Certifying the spin gap of a C₁₂H₁₂ dianion with one pentagon in the Hubbard model

The neutral parent is C₁₂H₁₂, with the SMILES [CH2]C([CH2])=CC=C1C=CC=C1C=C. Its 12 carbons, numbered in that order, have one π orbital each, and the 12 bonds are 1–2–3, 4–5–…–12, 2–4 and 6–10. The Hamiltonian is H = −t Σ hᵢⱼ + U Σ nᵢ↑nᵢ↓, where hᵢⱼ = Σσ (c†ᵢσ cⱼσ + h.c.) hops along a bond. Here t = 1 and U = 2, so energies are in units of t.

For 14 π electrons in this finite lattice model, E(S) is the lowest energy with total spin S. Which spin lies lowest, and by how much?

Bounds are rounded outwards (lower ones down, upper ones up). Gaps and percentages come from the rounded numbers.

The Hückel levels are −2.284, −1.842, −1.291, −1.110, −0.460, −0.329, 0, 0.645, 1.052, 1.657, 1.827 and 2.136, so 14 free electrons close a shell below a gap of 0.645. Atom by atom, the frontier orbitals are (0.71, 0, −0.71, 0, 0, 0, 0, 0, 0, 0, 0, 0) at 0 and (0.27, −0.17, 0.27, −0.42, 0.44, 0.14, −0.30, 0.06, 0.26, −0.23, −0.25, 0.39) at 0.645. The table has the first four of the six possible spins.

S | multiplets | free electrons | E(S) ≤ (Lanczos vector)
0 | 169,884 | −14.63 | −7.129
1 | 283,140 | −13.99 | −6.870
2 | 141,570 | −12.61 | −5.871
3 | 30,030 | −10.49 | −4.370

The trial states suggest Δ = E(1) − E(0) ≈ 0.259, but a positive lower bound on Δ needs a lower bound on E(1) above −7.129. We minimize ⟨H⟩ over moments for which ⟨A†B⟩ is a positive semidefinite matrix, and verify the dual solution in interval arithmetic. The sector enters as ⟨A†Z⟩ = 0 for Z = Σnᵢ − 14 and the total Sᶻ − S and S⁺, which annihilate a multiplet's top state. Moments are averaged over the symmetry (1↔3). Rung 0 draws A and B from 1, cᵢσ, nᵢ, nᵢ↑nᵢ↓, cᵢ↑cᵢ↓ and the spins Sᵢ, and each later rung adds a family, all together with adjoints, spin-rotated images and i ↔ j.

rung | added | moments | seconds | E(0) ≥ | E(1) ≥ | Δ ≥ | Δ ≤
0 | – | 413 and 758 | 0.8 | −10.633 | −9.989 | −2.860 | 3.763
1 | nᵢ↓cᵢ↑ on the 12 atoms | 580 and 1092 | 1.6 | −7.650 | −7.367 | −0.238 | 0.780
2 | Sᶻᵢcⱼ↑ + S⁻ᵢcⱼ↓ on the 12 bonds | 1190 and 2352 | 10 | −7.320 | −7.074 | 0.055 | 0.450
3 | c†ⱼ↓cᵢ↑cᵢ↓ on the 12 bonds | 2136 and 4297 | 37 | −7.296 | −7.048 | 0.081 | 0.426

Rung 2 is the first to prove Δ > 0, and the last bracket is 133% as wide as the expected gap. For the other spins, rung 1 without the condition on S⁺ gives E(S) ≥ −6.481 for all S ≥ 2. So the ground state is a singlet, and these bounds put every other spin at least 0.081 higher. The differences of each rung's two lower bounds, 0.283, 0.246 and 0.248 from rung 1 on, are only estimates. At rung 1, a rotation-invariant mixture with only ⟨S²⟩ ≥ 2 has 580 moments and gives E(1) ≥ −7.650, a loss of 0.283. Keeping Sᶻ = 1 but dropping the condition on S⁺ gives −7.367, with no loss at these digits.

Some uncertified moments at rung 3, beside the symmetry-averaged trial states', are:

moment | S = 0, optimum | S = 0, trial | S = 1, optimum | S = 1, trial
⟨Sᶻ₁⟩ | 0.000 | 0.000 | 0.302 | 0.336
⟨Sᶻ₂⟩ | 0.000 | 0.000 | −0.013 | −0.030
⟨Sᶻ₄⟩ | 0.000 | 0.000 | 0.076 | 0.083
⟨Sᶻ₅⟩ | 0.000 | 0.000 | 0.106 | 0.121
⟨Sᶻ₆⟩ | 0.000 | 0.000 | 0.003 | −0.012
⟨Sᶻ₇⟩ | 0.000 | 0.000 | 0.049 | 0.052
⟨Sᶻ₈⟩ | 0.000 | 0.000 | 0.001 | −0.011
⟨Sᶻ₉⟩ | 0.000 | 0.000 | 0.037 | 0.029
⟨h₁₂⟩ | 1.189 | 1.207 | 1.052 | 1.048
⟨h₂₄⟩ | 0.838 | 0.779 | 1.025 | 1.022
⟨h₄₅⟩ | 1.423 | 1.525 | 1.181 | 1.180
⟨h₅₆⟩ | 0.928 | 0.839 | 0.980 | 0.953
⟨h₆₇⟩ | 1.121 | 1.162 | 1.088 | 1.109
⟨h₆,₁₀⟩ | 0.977 | 1.024 | 0.936 | 0.973
⟨h₇₈⟩ | 1.237 | 1.240 | 1.216 | 1.206
⟨h₈₉⟩ | 1.246 | 1.247 | 1.242 | 1.270
electrons per orbital at −0.329 | 1.889 | 1.920 | 1.871 | 1.945
electrons per orbital at 0.000 | 1.752 | 1.909 | 1.059 | 1.000
electrons per orbital at 0.645 | 0.335 | 0.143 | 0.942 | 0.991
electrons per orbital at 1.052 | 0.128 | 0.097 | 0.194 | 0.106

For other values of U the first rungs give these lower bounds on Δ.

U | E(0) ≤ | E(1) ≤ | difference | rung 1 | rung 2
1 | −10.676 | −10.259 | 0.417 | 0.247 | 0.345
4 | −1.021 | −0.919 | 0.102 | −1.027 | −0.354
8 | 9.010 | 9.035 | 0.025 | −1.838 | −0.707
16 | 26.368 | 26.375 | 0.007 | −2.331 | −0.911